Diffusion coefficient of an exclusion process with neighbour-dependent hopping

Each site of an infinite chain is empty (0) or holds a particle (1). Strings of adjacent sites change at these rates:
0100 ⇌ 0010: 2 both ways
0101 ⇌ 0011: 10 both ways
1100 ⇌ 1010: 10 both ways
1101 ⇌ 1011: 1 both ways
In equilibrium the sites are independent, and 0, 1 have probabilities 1/4, 3/4. Particles are conserved, so there is no gap: if nothing else is conserved, hydrodynamics predicts that a wave of small wave number k relaxes at the rate Dk². Bound the Green–Kubo coefficient D.

Bounds are rounded outwards (lower ones down, upper ones up). Percentages come from the printed bounds, and the one after “at least” is rounded down.

The density is 3/4, and the particle number's variance per site is χ = 3/16. By the Varadhan–Spohn formula, Dχ is the infimum of ΣPc(d + δG)². The sum is over the forward moves, of probability P, rate c and particle displacement d, and δG is the change in any weighted count G of local patterns. G = 0 gives Dχ ≤ (3/256)(2) + (9/256)(10) + (9/256)(10) + (27/256) = 213/256, so D ≤ 71/16.

Upper bounds. Let N count a pattern, with * for any site. Scaling one count optimally removes b²/A, where b = ΣPc·d·δG and A = ΣPc·δG². For G = N(1*11) − N(11*1), the flux Pc, in units of 1/65536, splits by (d, δG) as (1, −1): 18900, (1, 0): 31929, (1, 1): 3186, (1, 2): 513. The distinct gains from a pattern of up to 4 sites that contains no 0, alone or less its mirror image:
G | b | A | D ≤
N(1*11) | −459/4096 | 2295/8192 | 4.199
N(1*11) − N(11*1) | −459/2048 | 0.3683 | 3.711

Lower bounds. Take other reversible rates a, of either sign, on the same moves, such that forward minus backward rates in a window equal h(window less its last site) − h(window less its first). Then ΣPa·δG = 0 for every G, and Cauchy–Schwarz gives Dχ ≥ (ΣPad)²/Σ(Pa²/c).
With each rule padded to 4 sites, take a = 5 for 0100→0010, 3 for 0101→0011, 3 for 1100→1010, 1 for 1101→1011. Then h = 5[*1*] − 2[*11] + 2[1*1] − 2[11*], where brackets test a pattern. So Dχ ≥ (3/8)²/(807/2560), and D ≥ 640/269.
With each rule padded to 6 sites, take a = −5 for 001000→000100, 5 for 001001→000101, 5 for 101000→100100, 15 for 101001→100101, 5 for 001010→000110, 4 for 001011→000111, 15 for 101010→100110, 14 for 101011→100111, 5 for 011000→010100, 15 for 011001→010101, 4 for 111000→110100, 14 for 111001→110101, 4 for 011010→010110, 3 for 011011→010111, 3 for 111010→110110, 2 for 111011→110111. Then h = −5[**1**] + 10[**1*1] + 10[**11*] − 11[**111] − 10[*1**1] + 11[*1*11] + 10[*11**] − 11[*111*] − 10[1**1*] + 10[1*1**] + 11[11*1*] − 11[111**]. So Dχ ≥ (309/256)²/(26709/10240), and D ≥ 2.979.

Optimizing over all patterns, or all such rates, within a window:
sites | independent choices of a | D ≥ | D ≤ | seconds
2 | – | – | 4.438 | <0.01
3 | – | – | 4.438 | <0.01
4 | 2 | 2.3797 | 3.711 | <0.01
5 | – | – | 3.709 | 0.01
6 | 4 | 2.980 | 3.669 | 0.05
7 | – | – | 3.664 | 0.2
8 | 10 | 3.560 | 3.659 | 1
10 | 32 | 3.622 | – | 2

So 3.622 ≤ D ≤ 3.659, a width of 1.0% of the upper bound. The uncorrelated estimate G = 0 is too high by at least 21%. With the same rates at other densities (a on 8 sites, G on 7):
density | bound from G = 0 | D ≥ | D ≤
1/4 | 4.938 | 4.035 | 4.148
1/2 | 5.750 | 4.113 | 4.382
9/10 | 2.630 | 2.436 | 2.448
27/28 | 1.622 | 1.593 | 1.595